# A lower bound from sets of anticommuting Pauli strings: one C–C σ bond and one C–N σ bond of aminoacetonitrile

Aminoacetonitrile (C₂H₄N₂, SMILES NCC#N, with its heavy atoms numbered from the left). Bond lengths in Å: N1–C2 1.46; C2–C3 1.45. We keep 4 electrons in 4 atom-centred combinations of RHF/cc-pVDZ orbitals, and freeze the other 26. They are 1 = sp(C2→C3), 2 = sp(C3→C2), 3 = sp(N1→C2), 4 = sp(C2→N1). Only the Coulomb integrals (pp|qq) and the larger exchange integrals (pq|pq) are kept, and the mean field of the others is included in h.

H = Σ h_pq E_pq + ½ Σ (pq|rs) (E_pq E_rs − δ_qr E_ps), where E_pq = a†_p↑ a_q↑ + a†_p↓ a_q↓. It is defined by these rounded integrals, in units of 5 millihartree, with h_pq = h_qp and (pq|rs) = (qp|rs) = (rs|pq). Any others are zero.
h11 = −386, h22 = −352, h33 = −365, h44 = −394, h12 = −102, h13 = −10, h14 = −10, h23 = −9, h24 = −10, h34 = −91
(11|11) = 163, (11|22) = 105, (11|33) = 76, (11|44) = 130, (22|22) = 169, (22|33) = 55, (22|44) = 79, (33|33) = 184, (33|44) = 104, (44|44) = 158
(14|14) = 13

Proved bounds are rounded outwards, and the gaps between them come from the printed numbers. Means, estimates and other approximate numbers below are rounded one at a time, so a list of them can miss its exact total in the last digit, and one that shows as zero may just be small. The bounds and gains that are used to compare choices come from unrounded coefficients, so a proof with rounded ones can differ from them. Choices that are combined are tuned again together, so their gains do not simply add.

The aim is to bound the lowest energy E with two up and two down electrons from below, mainly by using which terms of H anticommute.

## Pauli strings

Give each spin orbital a qubit, and write a string as its 4 up qubits, a dot and its 4 down qubits. The Jordan–Wigner mapping turns an occupation into (1 − Z)/2, and a hop a†_p a_q + a†_q a_p into (XZ…ZX + YZ…ZY)/2, running from p to q. With fixed numbers of up and down electrons, exchanging X and Y in a half that has an even number of each, as all of ours do, leaves a string's mean unchanged, and so does exchanging the two halves, in a ground state that is even or odd under reversing all spins. So we may add up the coefficients of such equivalent strings, and later use whichever of them is convenient. Then E is the mean, in that ground state, of
−786 + 28.5 IZII·IIII + 38 IIZI·IIII + 8.5 IIIZ·IIII + 52.5 ZZII·IIII + 38 ZIZI·IIII + 58.5 ZIIZ·IIII + 40.75 ZIII·ZIII + 52.5 ZIII·IZII + 38 ZIII·IIZI + 65 ZIII·IIIZ + 27.5 IZZI·IIII + 39.5 IZIZ·IIII + 42.25 IZII·IZII + 27.5 IZII·IIZI + 39.5 IZII·IIIZ + 52 IIZZ·IIII + 46 IIZI·IIZI + 52 IIZI·IIIZ + 39.5 IIIZ·IIIZ − 204 XXII·IIII − 20 XZXI·IIII − 20 XZZX·IIII − 18 IXXI·IIII − 20 IXZX·IIII − 182 IIXX·IIII + 13 XZZX·XZZX

Each string P has P² = 1, so 1 ± P = (1 ± P)²/2 is a square. Bounding every string by itself gives E ≥ −786 − 1263 = −2049.

## A trial state

H is small enough to diagonalize numerically, so we use the ground state and its energy to choose a short trial state, allowing up to nine configurations and 36 determinants in all. For an upper bound, mix these configurations, where |02↑↓⟩ means a†_2↑ a†_2↓ a†_3↑ a†_4↓ acting on the vacuum, and so on:
φ1 = |↑↓↑↓⟩ − |↑↓↓↑⟩ − |↓↑↑↓⟩ + |↓↑↓↑⟩
φ2 = |02↑↓⟩ − |02↓↑⟩
φ3 = |20↑↓⟩ − |20↓↑⟩
φ4 = |↑↓20⟩ − |↓↑20⟩
φ5 = |0220⟩
φ6 = |2020⟩
φ7 = |↑↓02⟩ − |↓↑02⟩
φ8 = |0202⟩
φ9 = |2002⟩
The determinant |↑↓↑↓⟩ has the energy −386 − 352 − 365 − 394 + 105 + 76 + 130 + 55 + 79 + 104 = −948. By the Slater–Condon rules, the lower triangle of ⟨φi|H + 948|φj⟩ is
φ1: −26
φ2: −408, 52
φ3: −408, 0, 166
φ4: −364, 0, 0, 62
φ5: 0, −182, 0, −204, 87
φ6: 0, 0, −182, −204, 0, 97
φ7: −364, 0, 0, 0, 0, 0, 180
φ8: 0, −182, 0, 0, 0, 0, −204, 99
φ9: 0, 0, −182, 0, 0, 0, −204, 0, 203
Take ψ = 20 φ1 + 19 φ2 + 15 φ3 + 19 φ4 + 17 φ5 + 15 φ6 + 15 φ7 + 15 φ8 + 11 φ9. Then ⟨ψ|H + 948|ψ⟩ = −1617966 and ⟨ψ|ψ⟩ = 4804, so E ≤ −948 − 1617966/4804 ≤ −1284.79.

## Using the numbers of electrons

A term c P wastes |c| + c ⟨P⟩, which we work out, like the later slacks and sums of squares, from unrounded means. In ψ, the strings with only Z waste about 666.1, and the others waste 98.1. But the numbers of electrons are fixed, so
M↑ = ZIII·IIII + IZII·IIII + IIZI·IIII + IIIZ·IIII
is zero. So we can add ½ (M B + B M) for any B, which is the product M B without the pairs of strings that anticommute. Each string in B adds its coefficient to all its products with a single Z, so it can reduce several of them at once. We can also subtract a product (1 ± P)(1 ± P′) of commuting strings, which is a square, and wastes little if one factor nearly vanishes in ψ. We let B have a constant, each single Z and each hop with a nonzero (pq|rr), and allow every product in which P and P′ are single Z, or are ZZ that share a Z. We expect good multiples to cancel the strings whose signs are wrong for ψ, and to leave large ones with the right sign, as the next step will need those. To find the multiples, we don't use ψ, but look ahead, and tune them for a high bound together with sets of anticommuting strings of any size, with a small penalty on the products. We keep those multiples throughout, though others may suit single strings or pairs better. With multiples that were tuned numerically, together with anticommuting sets, adding
M↑ (−27.75 − 29.25 ZIII·IIII − 14.25 IZII·IIII − 8.75 IIZI·IIII − 25.25 IIIZ·IIII − 38.75 IIII·ZIII − 13.25 IIII·IZII − 14.25 IIII·IIZI − 26.25 IIII·IIIZ)
and subtracting
0.75(1 + IZII·IIII)(1 + IIZI·IIII) + 0.75(1 + IIZI·IIII)(1 + IIII·IIZI) + 0.25(1 + ZZII·IIII)(1 + ZIII·IZII) + 11.75(1 + IIZZ·IIII)(1 + IIZI·IIZI)
leaves the constant −877 and these strings.

| string | coefficient | mean in ψ |
| --- | --- | --- |
| ZIII·IIII | −27.75 | 0.09 |
| IIZI·IIII | 8 | −0.09 |
| IIIZ·IIII | −19.25 | 0.09 |
| ZZII·IIII | 8.75 | −1.00 |
| ZIIZ·IIII | 4 | −0.01 |
| ZIII·ZIII | 2 | −0.15 |
| ZIII·IZII | 0.25 | 0.15 |
| ZIII·IIZI | −15 | 0.01 |
| IZZI·IIII | 3.75 | −0.01 |
| IZII·IZII | 28.75 | −0.15 |
| IIZZ·IIII | 6.25 | −1.00 |
| IIZI·IIZI | 19.25 | −0.15 |
| IIZI·IIIZ | −0.25 | 0.15 |
| IIIZ·IIIZ | 13.25 | −0.15 |
| XXII·IIII | −204 | 0.98 |
| XZXI·IIII | −20 | 0.00 |
| XZZX·IIII | −20 | 0.00 |
| IXXI·IIII | −18 | 0.00 |
| IXZX·IIII | −20 | 0.00 |
| IIXX·IIII | −182 | 0.98 |
| XZZX·XZZX | 13 | 0.00 |

The products waste about 1.1. Now the strings with only Z waste about 126.5 and the others 98.1, and bounding each by itself gives E ≥ −877 − 633.5 = −1510.5.

## Pairs of anticommuting strings

Two strings anticommute when the number of places at which they have different letters, neither of them I, is odd. If all the strings in A = Σ c P anticommute with each other, their cross terms cancel and A² = Σ c². So for any r ≥ √(Σ c²), r + A ≥ (r + A)²/2r ≥ 0, and the whole set costs r in place of Σ |c|. We take r to be that root, rounded up. A small term x that joins a large term z then adds only about x²/2z. So we expect a string whose mean is small to do best with a partner that is large and already has the right sign. A large string can be divided among several sets, and it is best divided in proportion to the sizes of its partners.

Searching numerically through the 75 inequivalent pairs for the best bound, and then dropping any that add little, gives these.

| set | r | slack in ψ |
| --- | --- | --- |
| −27.75 ZIII·IIII − 49.1 XXII·IIII | 56.4 | 5.66 |
| −15 ZIII·IIZI − 26.6 XXII·IIII | 30.54 | 4.30 |
| 3.75 IZZI·IIII − 6.6 XXII·IIII | 7.6 | 1.09 |
| 28.75 IZII·IZII − 50.9 XXII·IIII | 58.46 | 4.06 |
| −35.4 XXII·IIII − 20 XZXI·IIII | 40.66 | 5.91 |
| −35.4 XXII·IIII − 20 XZZX·IIII | 40.66 | 5.91 |
| 8.75 ZZII·IIII − 5.3 IXZX·IIII | 10.23 | 1.48 |
| −19.25 IIIZ·IIII − 32 IIXX·IIII | 37.35 | 4.17 |
| 13.25 IIIZ·IIIZ − 22 IIXX·IIII | 25.69 | 2.05 |
| −14.7 IXZX·IIII − 24.5 IIXX·IIII | 28.58 | 4.53 |
| 8 IIZI·IIII − 13.3 IIYY·IIII | 15.53 | 1.74 |
| 4 ZIIZ·IIII − 6.6 IIYY·IIII | 7.72 | 1.21 |
| 19.25 IIZI·IIZI − 32.1 IIYY·IIII | 37.43 | 2.95 |
| −18 IXXI·IIII − 29.9 IIYY·IIII | 34.9 | 5.55 |
| −21.6 IIXX·IIII + 13 XZZX·XZZX | 25.22 | 4.02 |

That leaves, outside any set,
2 ZIII·ZIII + 0.25 ZIII·IZII + 6.25 IIZZ·IIII − 0.25 IIZI·IIIZ
whose sizes add up to 8.75, with a slack of about 2.19 in ψ.
Hence E ≥ −877 − 56.4 − 30.54 − 7.6 − 58.46 − 40.66 − 40.66 − 10.23 − 37.35 − 25.69 − 28.58 − 15.53 − 7.72 − 37.43 − 34.9 − 25.22 − 8.75 = −1342.72.

## Larger sets

The same square shows that the means of anticommuting strings obey the uncertainty relation Σ ⟨P⟩² ≤ 1. The bound above, with its best shares, would be reached if each string had the mean −c/r of its set, or ±1 outside any set. A larger set can help only if those means break the relation. Repeat the numerical search, with sets of any size. Its result includes nine larger sets. The table has the three with the largest r, and for comparison four random sets, cut to their three largest strings. The last column is what each would add alone to the pairs' bound (computed, not proved).

| source | strings | means that reach the bound | their sum of squares | the same sum in ψ | gain |
| --- | --- | --- | --- | --- | --- |
| the search | IZII·IZII, XXII·IIII, IYYI·IIII, IYZY·IIII | −0.49, 0.87, 0.52, 0.52 | 1.53 | 0.99 | 11.2 |
| the search | ZIII·IIII, XXII·IIII, XZXI·IIII, XZZX·IIII | 0.49, 0.87, 0.49, 0.49 | 1.48 | 0.97 | 12.5 |
| the search | IIIZ·IIII, IXZX·IIII, IIXX·IIII, XZZX·XZZX | 0.52, 0.52, 0.86, −0.52 | 1.53 | 0.97 | 9.8 |
| random | ZIII·IZII, IIII·XXII, XZZX·XZZX | −1.00, 0.87, −0.52 | 2.02 | 0.99 | 0.3 |
| random | IZZI·IIII, XXII·IIII, XZXI·IIII | −0.49, 0.87, 0.49 | 1.24 | 0.96 | 1.7 |
| random | IIZZ·IIII, IXXI·IIII, IXZX·IIII | −1.00, 0.52, 0.52 | 1.53 | 1.00 | 1.8 |
| random | XXII·IIII, XZXI·IIII, XZZX·IIII | 0.87, 0.49, 0.49 | 1.24 | 0.96 | 5.5 |

In full, that search gives these sets.

| set | r | slack in ψ |
| --- | --- | --- |
| −27.75 ZIII·IIII − 79.5 XXII·IIII − 8.2 XZXI·IIII − 10.1 XZZX·IIII | 85.21 | 4.62 |
| −15 ZIII·IIZI − 43 XXII·IIII − 4.4 XZXI·IIII − 5.5 XZZX·IIII | 46.09 | 3.75 |
| 28.75 IZII·IZII − 81.5 XXII·IIII − 9.6 IYYI·IIII − 8.4 IYZY·IIII | 87.36 | 2.92 |
| 4 ZIIZ·IIII − IXZX·IIII − 9.9 IIXX·IIII | 10.73 | 0.98 |
| 3.75 IZZI·IIII − IXZX·IIII − 9.3 IIXX·IIII | 10.08 | 0.92 |
| 13.25 IIIZ·IIIZ − 4.4 XZZX·IIII − 3.6 IXZX·IIII − 34.6 IIXX·IIII | 37.49 | 1.48 |
| 8 IIZI·IIII − 2.2 XZXI·IIII − 2.5 IXXI·IIII − 20.7 IIYY·IIII | 22.45 | 1.40 |
| 19.25 IIZI·IIZI − 5.2 XZXI·IIII − 5.9 IXXI·IIII − 49.9 IIYY·IIII | 54.06 | 2.11 |
| −19.25 IIIZ·IIII − 6 IXZX·IIII − 57.6 IIXX·IIII + 13 XZZX·XZZX | 62.4 | 4.09 |

That leaves, outside any set,
8.75 ZZII·IIII + 2 ZIII·ZIII + 0.25 ZIII·IZII + 6.25 IIZZ·IIII − 0.25 IIZI·IIIZ
whose sizes add up to 17.5, with a slack of about 2.19 in ψ.
Hence E ≥ −877 − 85.21 − 46.09 − 87.36 − 10.73 − 10.08 − 37.49 − 22.45 − 54.06 − 62.4 − 17.5 = −1310.37.

## Result

So −1310.37 ≤ E ≤ −1284.79 is proved for this Hamiltonian. The window is 25.58 wide (about 128 millihartree). Diagonalizing in floating point gives E ≈ −1285.10, which isn't part of the proof.

# The same method for one C–C σ bond and one C–N σ bond of aminoacetonitrile with its N1–C2 bond stretched to 1.65 Å

Aminoacetonitrile (C₂H₄N₂, SMILES NCC#N, with its heavy atoms numbered from the left), with its N1–C2 bond stretched from 1.46 to 1.65 Å. Bond lengths in Å: C2–C3 1.45. We keep 4 electrons in 4 atom-centred combinations of RHF/cc-pVDZ orbitals, and freeze the other 26. They are 1 = sp(C2→C3), 2 = sp(C3→C2), 3 = sp(N1→C2), 4 = sp(C2→N1). Only the Coulomb integrals (pp|qq) and the larger exchange integrals (pq|pq) are kept, and the mean field of the others is included in h.

H = Σ h_pq E_pq + ½ Σ (pq|rs) (E_pq E_rs − δ_qr E_ps), where E_pq = a†_p↑ a_q↑ + a†_p↓ a_q↓. It is defined by these rounded integrals, in units of 5 millihartree, with h_pq = h_qp and (pq|rs) = (qp|rs) = (rs|pq). Any others are zero.
h11 = −378, h22 = −348, h33 = −332, h44 = −381, h12 = −102, h13 = −8, h14 = −11, h23 = −7, h24 = −8, h34 = −64
(11|11) = 163, (11|22) = 105, (11|33) = 68, (11|44) = 127, (22|22) = 170, (22|33) = 51, (22|44) = 78, (33|33) = 169, (33|44) = 91, (44|44) = 149
(14|14) = 12

The aim is to bound the lowest energy E with two up and two down electrons from below, mainly by using which terms of H anticommute.

## Pauli strings

Give each spin orbital a qubit, and write a string as its 4 up qubits, a dot and its 4 down qubits. With fixed numbers of up and down electrons, exchanging X and Y in a half that has an even number of each, as all of ours do, leaves a string's mean unchanged, and so does exchanging the two halves, in a ground state that is even or odd under reversing all spins. So we may add up the coefficients of such equivalent strings, and later use whichever of them is convenient. Then E is the mean, in that ground state, of
−762.25 + 2.5 ZIII·IIII + 29 IZII·IIII + 37.5 IIZI·IIII + 16.5 IIIZ·IIII + 52.5 ZZII·IIII + 34 ZIZI·IIII + 57.5 ZIIZ·IIII + 40.75 ZIII·ZIII + 52.5 ZIII·IZII + 34 ZIII·IIZI + 63.5 ZIII·IIIZ + 25.5 IZZI·IIII + 39 IZIZ·IIII + 42.5 IZII·IZII + 25.5 IZII·IIZI + 39 IZII·IIIZ + 45.5 IIZZ·IIII + 42.25 IIZI·IIZI + 45.5 IIZI·IIIZ + 37.25 IIIZ·IIIZ − 204 XXII·IIII − 16 XZXI·IIII − 22 XZZX·IIII − 14 IXXI·IIII − 16 IXZX·IIII − 128 IIXX·IIII + 12 XZZX·XZZX

Bounding every string by itself gives E ≥ −762.25 − 1174.25 = −1936.5.

## A trial state

H is small enough to diagonalize numerically, so we use the ground state and its energy to choose a short trial state, allowing up to nine configurations and 36 determinants in all. For an upper bound, mix these configurations, where |02↑↓⟩ means a†_2↑ a†_2↓ a†_3↑ a†_4↓ acting on the vacuum, and so on:
φ1 = |↑↓↑↓⟩ − |↑↓↓↑⟩ − |↓↑↑↓⟩ + |↓↑↓↑⟩
φ2 = |02↑↓⟩ − |02↓↑⟩
φ3 = |20↑↓⟩ − |20↓↑⟩
φ4 = |↑↓20⟩ − |↓↑20⟩
φ5 = |0220⟩
φ6 = |2020⟩
φ7 = |↑↓02⟩ − |↓↑02⟩
φ8 = |0202⟩
φ9 = |2002⟩
The determinant |↑↓↑↓⟩ has the energy −378 − 348 − 332 − 381 + 105 + 68 + 127 + 51 + 78 + 91 = −919. By the Slater–Condon rules, the lower triangle of ⟨φi|H + 919|φj⟩ is
φ1: −24
φ2: −408, 58
φ3: −408, 0, 164
φ4: −256, 0, 0, 82
φ5: 0, −128, 0, −204, 102
φ6: 0, 0, −128, −204, 0, 103
φ7: −256, 0, 0, 0, 0, 0, 166
φ8: 0, −128, 0, 0, 0, 0, −204, 92
φ9: 0, 0, −128, 0, 0, 0, −204, 0, 197
Take ψ = 20 φ1 + 19 φ2 + 15 φ3 + 17 φ4 + 16 φ5 + 14 φ6 + 14 φ7 + 14 φ8 + 10 φ9. Then ⟨ψ|H + 919|ψ⟩ = −1267064 and ⟨ψ|ψ⟩ = 4490, so E ≤ −919 − 1267064/4490 ≤ −1201.19.

## Using the numbers of electrons

A term c P wastes |c| + c ⟨P⟩, which we work out, like the later slacks and sums of squares, from unrounded means. In ψ, the strings with only Z waste about 647.5, because they can't all take their best signs at once, and the others waste 87.8. But the numbers of electrons are fixed, so
M↑ = ZIII·IIII + IZII·IIII + IIZI·IIII + IIIZ·IIII
is zero. So we can add ½ (M B + B M) for any B, which is the product M B without the pairs of strings that anticommute. With multiples that were tuned numerically, together with anticommuting sets, adding
M↑ (−29 − 31.75 ZIII·IIII − 17.75 IZII·IIII − 7.75 IIZI·IIII − 25.75 IIIZ·IIII − 38.5 IIII·ZIII − 14 IIII·IZII − 11.5 IIII·IIZI − 25 IIII·IIIZ)
and subtracting
4.25(1 + IIZI·IIII)(1 + IIII·IIZI) + 1.25(1 − ZIZI·IIII)(1 − ZIII·IIZI) + 9(1 + IIZZ·IIII)(1 + IIZI·IIZI)
leaves the constant −859.75 and these strings.

| string | coefficient | mean in ψ |
| --- | --- | --- |
| ZIII·IIII | −26.5 | 0.10 |
| IIIZ·IIII | −12.5 | 0.08 |
| ZZII·IIII | 3 | −1.00 |
| ZIZI·IIII | −4.25 | 0.01 |
| ZIII·ZIII | 2.25 | −0.14 |
| ZIII·IIZI | −14.75 | 0.01 |
| IZIZ·IIII | −4.5 | 0.01 |
| IZII·IZII | 28.5 | −0.14 |
| IIZZ·IIII | 3 | −1.00 |
| IIZI·IIZI | 16.25 | −0.23 |
| IIIZ·IIIZ | 12.25 | −0.23 |
| XXII·IIII | −204 | 0.98 |
| XZXI·IIII | −16 | 0.00 |
| XZZX·IIII | −22 | 0.00 |
| IXXI·IIII | −14 | 0.00 |
| IXZX·IIII | −16 | 0.00 |
| IIXX·IIII | −128 | 0.97 |
| XZZX·XZZX | 12 | 0.00 |

The products waste about 3.5. Now the strings with only Z waste about 106.9 and the others 87.8, and bounding each by itself gives E ≥ −859.75 − 539.75 = −1399.5.

## Pairs of anticommuting strings

Searching numerically through the 62 inequivalent pairs for the best bound, and then dropping any that add little, gives these.

| set | r | slack in ψ |
| --- | --- | --- |
| −26.5 ZIII·IIII − 44.1 XXII·IIII | 51.45 | 5.59 |
| −4.25 ZIZI·IIII − 7.1 XXII·IIII | 8.28 | 1.27 |
| −14.75 ZIII·IIZI − 24.5 XXII·IIII | 28.6 | 4.41 |
| 28.5 IZII·IZII − 47.5 XXII·IIII | 55.4 | 4.60 |
| −26.6 XXII·IIII − 16 XZXI·IIII | 31.05 | 4.91 |
| −7.6 XXII·IIII − 4.6 XZZX·IIII | 8.89 | 1.42 |
| −26.6 XXII·IIII − 16 IYZY·IIII | 31.05 | 4.91 |
| −12.5 IIIZ·IIII − 20.8 IIXX·IIII | 24.27 | 3.21 |
| −4.5 IZIZ·IIII − 7.5 IIXX·IIII | 8.75 | 1.46 |
| 12.25 IIIZ·IIIZ − 20.4 IIXX·IIII | 23.8 | 1.21 |
| −17.4 XZZX·IIII − 29 IIXX·IIII | 33.82 | 5.79 |
| 16.25 IIZI·IIZI − 27 IIYY·IIII | 31.52 | 1.61 |
| −14 IXXI·IIII − 23.3 IIYY·IIII | 27.19 | 4.67 |
| −20 XXII·IIII + 12 XZZX·XZZX | 23.33 | 3.68 |

That leaves, outside any set,
3 ZZII·IIII + 2.25 ZIII·ZIII + 3 IIZZ·IIII
whose sizes add up to 8.25, with a slack of about 1.92 in ψ.
Hence E ≥ −859.75 − 51.45 − 8.28 − 28.6 − 55.4 − 31.05 − 8.89 − 31.05 − 24.27 − 8.75 − 23.8 − 33.82 − 31.52 − 27.19 − 23.33 − 8.25 = −1255.4.

## Larger sets

Repeat the numerical search, with sets of any size. Its result includes eight larger sets. The table has the three with the largest r, and for comparison four random sets, cut to their three largest strings. The last column is what each would add alone to the pairs' bound (computed, not proved).

| source | strings | means that reach the bound | their sum of squares | the same sum in ψ | gain |
| --- | --- | --- | --- | --- | --- |
| the search | IZII·IZII, XXII·IIII, IYYI·IIII, IYZY·IIII | −0.52, 0.86, 0.52, 0.52 | 1.53 | 0.99 | 11.3 |
| the search | ZIII·IIII, XXII·IIII, XZXI·IIII, XZZX·IIII | 0.52, 0.86, 0.52, 0.52 | 1.53 | 0.97 | 12.7 |
| the search | ZIII·IIZI, XXII·IIII, XZXI·IIII, XZZX·IIII | 0.52, 0.86, 0.52, 0.52 | 1.53 | 0.97 | 10.4 |
| random | ZIII·IIII, XXII·IIII, XZXI·IIII | 0.52, 0.86, 0.52 | 1.27 | 0.97 | 5.8 |
| random | ZIII·IIZI, IIII·XZXI, IIII·IIYY | 0.52, 0.52, 0.86 | 1.27 | 0.93 | 4.3 |
| random | IZIZ·IIII, XXII·IIII, IYYI·IIII | 0.52, 0.86, 0.52 | 1.27 | 0.97 | 1.5 |
| random | IZIZ·IIII, XXII·IIII, XZZX·XZZX | 0.52, 0.86, −0.52 | 1.27 | 0.97 | 1.9 |

In full, that search gives these sets.

| set | r | slack in ψ |
| --- | --- | --- |
| −26.5 ZIII·IIII − 78.3 XXII·IIII − 7.7 XZXI·IIII − 11.3 XZZX·IIII | 83.79 | 4.32 |
| −14.75 ZIII·IIZI − 43.6 XXII·IIII − 4.3 XZXI·IIII − 6.2 XZZX·IIII | 46.65 | 3.69 |
| 28.5 IZII·IZII − 82.1 XXII·IIII − 9.4 IYYI·IIII − 8.8 IYZY·IIII | 87.86 | 3.06 |
| 12.25 IIIZ·IIIZ − 4.5 XZZX·IIII − 3.4 IXZX·IIII − 31 IIXX·IIII | 33.81 | 0.97 |
| 16.25 IIZI·IIZI − 4 XZXI·IIII − 4.6 IXXI·IIII − 39.9 IIYY·IIII | 43.52 | 1.14 |
| −4.25 ZIZI·IIII − 11.1 IIXX·IIII + 2.3 XZZX·XZZX | 12.11 | 1.35 |
| −4.5 IZIZ·IIII − 11.8 IIXX·IIII + 2.5 XZZX·XZZX | 12.88 | 1.44 |
| −12.5 IIIZ·IIII − 3.8 IXZX·IIII − 34.2 IIXX·IIII + 7.2 XZZX·XZZX | 37.32 | 3.31 |

That leaves, outside any set,
3 ZZII·IIII + 2.25 ZIII·ZIII + 3 IIZZ·IIII
whose sizes add up to 8.25, with a slack of about 1.92 in ψ.
Hence E ≥ −859.75 − 83.79 − 46.65 − 87.86 − 33.81 − 43.52 − 12.11 − 12.88 − 37.32 − 8.25 = −1225.94.

## Result

So −1225.94 ≤ E ≤ −1201.19 is proved for this Hamiltonian. The window is 24.75 wide (about 124 millihartree). Diagonalizing in floating point gives E ≈ −1201.64, which isn't part of the proof.

# The same method for one C–C σ bond and one C–N σ bond of aminoacetonitrile with its N1–C2 bond stretched to 2.30 Å

Aminoacetonitrile (C₂H₄N₂, SMILES NCC#N, with its heavy atoms numbered from the left), with its N1–C2 bond stretched from 1.46 to 2.30 Å. Bond lengths in Å: C2–C3 1.45. We keep 4 electrons in 4 atom-centred combinations of RHF/cc-pVDZ orbitals, and freeze the other 26. They are 1 = sp(C2→C3), 2 = sp(C3→C2), 3 = p(N1→C2), 4 = sp(C2→N1). Only the Coulomb integrals (pp|qq) and the larger exchange integrals (pq|pq) are kept, and the mean field of the others is included in h. Off-diagonal elements of h that are smaller than 20 millihartree are dropped.

H = Σ h_pq E_pq + ½ Σ (pq|rs) (E_pq E_rs − δ_qr E_ps), where E_pq = a†_p↑ a_q↑ + a†_p↓ a_q↓. It is defined by these rounded integrals, in units of 5 millihartree, with h_pq = h_qp and (pq|rs) = (qp|rs) = (rs|pq). Any others are zero.
h11 = −357, h22 = −337, h33 = −254, h44 = −338, h12 = −102, h14 = −9, h34 = −24
(11|11) = 163, (11|22) = 106, (11|33) = 50, (11|44) = 117, (22|22) = 171, (22|33) = 41, (22|44) = 75, (33|33) = 138, (33|44) = 62, (44|44) = 125
(14|14) = 11

The aim is to bound the lowest energy E with two up and two down electrons from below, mainly by using which terms of H anticommute.

## Pauli strings

Give each spin orbital a qubit, and write a string as its 4 up qubits, a dot and its 4 down qubits. With fixed numbers of up and down electrons, exchanging X and Y in a half that has an even number of each, as all of ours do, leaves a string's mean unchanged, and so does exchanging the two halves, in a ground state that is even or odd under reversing all spins. So we may add up the coefficients of such equivalent strings, and later use whichever of them is convenient. Then E is the mean, in that ground state, of
−691.25 + 8 ZIII·IIII + 29.5 IZII·IIII + 32 IIZI·IIII + 27 IIIZ·IIII + 53 ZZII·IIII + 25 ZIZI·IIII + 53 ZIIZ·IIII + 40.75 ZIII·ZIII + 53 ZIII·IZII + 25 ZIII·IIZI + 58.5 ZIII·IIIZ + 20.5 IZZI·IIII + 37.5 IZIZ·IIII + 42.75 IZII·IZII + 20.5 IZII·IIZI + 37.5 IZII·IIIZ + 31 IIZZ·IIII + 34.5 IIZI·IIZI + 31 IIZI·IIIZ + 31.25 IIIZ·IIIZ − 204 XXII·IIII − 18 XZZX·IIII − 48 IIXX·IIII + 11 XZZX·XZZX

Bounding every string by itself gives E ≥ −691.25 − 972.25 = −1663.5.

## A trial state

H is small enough to diagonalize numerically, so we use the ground state and its energy to choose a short trial state, allowing up to nine configurations and 36 determinants in all. For an upper bound, mix these configurations, where |02↑↓⟩ means a†_2↑ a†_2↓ a†_3↑ a†_4↓ acting on the vacuum, and so on:
φ1 = |↑↓↑↓⟩ − |↑↓↓↑⟩ − |↓↑↑↓⟩ + |↓↑↓↑⟩
φ2 = |02↑↓⟩ − |02↓↑⟩
φ3 = |20↑↓⟩ − |20↓↑⟩
φ4 = |↑↓20⟩ − |↓↑20⟩
φ5 = |0220⟩
φ6 = |2020⟩
φ7 = |↑↓02⟩ − |↓↑02⟩
φ8 = |0202⟩
φ9 = |2002⟩
The determinant |↑↓↑↓⟩ has the energy −357 − 337 − 254 − 338 + 106 + 50 + 117 + 41 + 75 + 62 = −835. By the Slater–Condon rules, the lower triangle of ⟨φi|H + 835|φj⟩ is
φ1: −22
φ2: −408, 68
φ3: −408, 0, 154
φ4: −96, 0, 0, 118
φ5: 0, −48, 0, −204, 126
φ6: 0, 0, −48, −204, 0, 114
φ7: −96, 0, 0, 0, 0, 0, 138
φ8: 0, −48, 0, 0, 0, 0, −204, 81
φ9: 0, 0, −48, 0, 0, 0, −204, 0, 179
Take ψ = 20 φ1 + 19 φ2 + 16 φ3 + 11 φ4 + 9 φ5 + 9 φ6 + 10 φ7 + 10 φ8 + 7 φ9. Then ⟨ψ|H + 835|ψ⟩ = −741655 and ⟨ψ|ψ⟩ = 3587, so E ≤ −835 − 741655/3587 ≤ −1041.76.

## Using the numbers of electrons

A term c P wastes |c| + c ⟨P⟩, which we work out, like the later slacks and sums of squares, from unrounded means. In ψ, the strings with only Z waste about 580.8, because they can't all take their best signs at once, and the others waste 40.9. But the numbers of electrons are fixed, so
M↑ = ZIII·IIII + IZII·IIII + IIZI·IIII + IIIZ·IIII
is zero. So we can add ½ (M B + B M) for any B, which is the product M B without the pairs of strings that anticommute. With multiples that were tuned numerically, together with anticommuting sets, adding
M↑ (−29.5 − 28.25 ZIII·IIII − 14.25 IZII·IIII − 6.25 IIZI·IIII − 24.75 IIIZ·IIII − 30 IIII·ZIII − 18 IIII·IZII − 2.5 IIII·IIZI − 28.5 IIII·IIIZ)
and subtracting
1.25(1 + IIZI·IIII)(1 + IIII·IIZI) + 1.25(1 − IIIZ·IIII)(1 − IIII·IIIZ) + 10.5(1 + ZZII·IIII)(1 + ZIII·IZII) + 7.5(1 − ZIZI·IIII)(1 − ZIII·IIZI)
leaves the constant −785.25 and these strings.

| string | coefficient | mean in ψ |
| --- | --- | --- |
| ZIII·IIII | −21.5 | 0.07 |
| ZIZI·IIII | −2 | 0.01 |
| ZIII·ZIII | 10.75 | −0.14 |
| ZIII·IZII | −5.5 | 0.14 |
| IZIZ·IIII | −1.5 | 0.01 |
| IZII·IZII | 14.25 | −0.14 |
| IZII·IIIZ | −9 | 0.01 |
| IIZI·IIZI | 23.25 | −0.58 |
| IIIZ·IIIZ | 1.5 | −0.58 |
| XXII·IIII | −204 | 0.99 |
| XZZX·IIII | −18 | 0.00 |
| IIXX·IIII | −48 | 0.81 |
| XZZX·XZZX | 11 | 0.00 |

The products waste about 3.9. Now the strings with only Z waste about 68.9 and the others 40.9, and bounding each by itself gives E ≥ −785.25 − 370.25 = −1155.5.

## Pairs of anticommuting strings

Searching numerically through the 28 inequivalent pairs for the best bound, and then dropping any that add little, gives these.

| set | r | slack in ψ |
| --- | --- | --- |
| −21.5 ZIII·IIII − 46.8 XXII·IIII | 51.51 | 3.81 |
| −2 ZIZI·IIII − 4.4 XXII·IIII | 4.84 | 0.47 |
| 10.75 ZIII·ZIII − 23.5 XXII·IIII | 25.85 | 1.19 |
| −5.5 ZIII·IZII − 12 XXII·IIII | 13.21 | 0.62 |
| −1.5 IZIZ·IIII − 3.3 XXII·IIII | 3.63 | 0.36 |
| 14.25 IZII·IZII − 31.1 XXII·IIII | 34.21 | 1.58 |
| −9 IZII·IIIZ − 19.6 XXII·IIII | 21.57 | 2.12 |
| −39.3 XXII·IIII − 18 XZZX·IIII | 43.23 | 4.49 |
| 23.25 IIZI·IIZI − 48 IIXX·IIII | 53.34 | 0.86 |
| −24 XXII·IIII + 11 XZZX·XZZX | 26.41 | 2.75 |

That leaves, outside any set,
1.5 IIIZ·IIIZ
whose sizes add up to 1.5, with a slack of about 0.63 in ψ.
Hence E ≥ −785.25 − 51.51 − 4.84 − 25.85 − 13.21 − 3.63 − 34.21 − 21.57 − 43.23 − 53.34 − 26.41 − 1.5 = −1064.55.

## Larger sets

Repeat the numerical search, with sets of any size. Its result includes six larger sets. The table has the three with the largest r, and for comparison four random sets, cut to their three largest strings. The last column is what each would add alone to the pairs' bound (computed, not proved).

| source | strings | means that reach the bound | their sum of squares | the same sum in ψ | gain |
| --- | --- | --- | --- | --- | --- |
| the search | ZIII·IIII, XXII·IIII, XZZX·IIII | 0.42, 0.91, 0.42 | 1.17 | 0.98 | 4.5 |
| the search | ZIII·ZIII, XXII·IIII, XZZX·IIII | −0.42, 0.91, 0.42 | 1.17 | 0.99 | 3.1 |
| the search | IZII·IIIZ, XXII·IIII, XZZX·XZZX | 0.42, 0.91, −0.42 | 1.17 | 0.97 | 2.3 |
| random | ZIII·IZII, XXII·IIII, XZZX·XZZX | 0.42, 0.91, −0.42 | 1.17 | 0.99 | 1.7 |
| random | IZIZ·IIII, XXII·IIII, XZZX·IIII | 0.42, 0.91, 0.42 | 1.17 | 0.97 | 0.6 |
| random | IZIZ·IIII, IIXX·IIII, XZZX·XZZX | 0.42, 0.90, −0.42 | 1.16 | 0.66 | 0.3 |
| random | IZII·IIIZ, IIII·XZZX, IIII·IIXX | 0.42, 0.42, 0.90 | 1.16 | 0.66 | 0.5 |

In full, that search gives these sets.

| set | r | slack in ψ |
| --- | --- | --- |
| 14.25 IZII·IZII − 40.2 XXII·IIII | 42.66 | 1.06 |
| −21.5 ZIII·IIII − 69.5 XXII·IIII − 12 XZZX·IIII | 73.74 | 3.66 |
| 10.75 ZIII·ZIII − 34.7 XXII·IIII − 6 XZZX·IIII | 36.82 | 1.12 |
| 23.25 IIZI·IIZI − 48 IIXX·IIII | 53.34 | 0.86 |
| −2 ZIZI·IIII − 6.6 XXII·IIII + 1.2 XZZX·XZZX | 7 | 0.47 |
| −5.5 ZIII·IZII − 18.2 XXII·IIII + 3.4 XZZX·XZZX | 19.32 | 0.62 |
| −1.5 IZIZ·IIII − 5 XXII·IIII + 0.9 XZZX·XZZX | 5.3 | 0.35 |
| −9 IZII·IIIZ − 29.8 XXII·IIII + 5.5 XZZX·XZZX | 31.62 | 2.12 |

That leaves, outside any set,
1.5 IIIZ·IIIZ
whose sizes add up to 1.5, with a slack of about 0.63 in ψ.
Hence E ≥ −785.25 − 42.66 − 73.74 − 36.82 − 53.34 − 7 − 19.32 − 5.3 − 31.62 − 1.5 = −1056.55.

## Result

So −1056.55 ≤ E ≤ −1041.76 is proved for this Hamiltonian. The window is 14.79 wide (about 74 millihartree). Diagonalizing in floating point gives E ≈ −1042.55, which isn't part of the proof.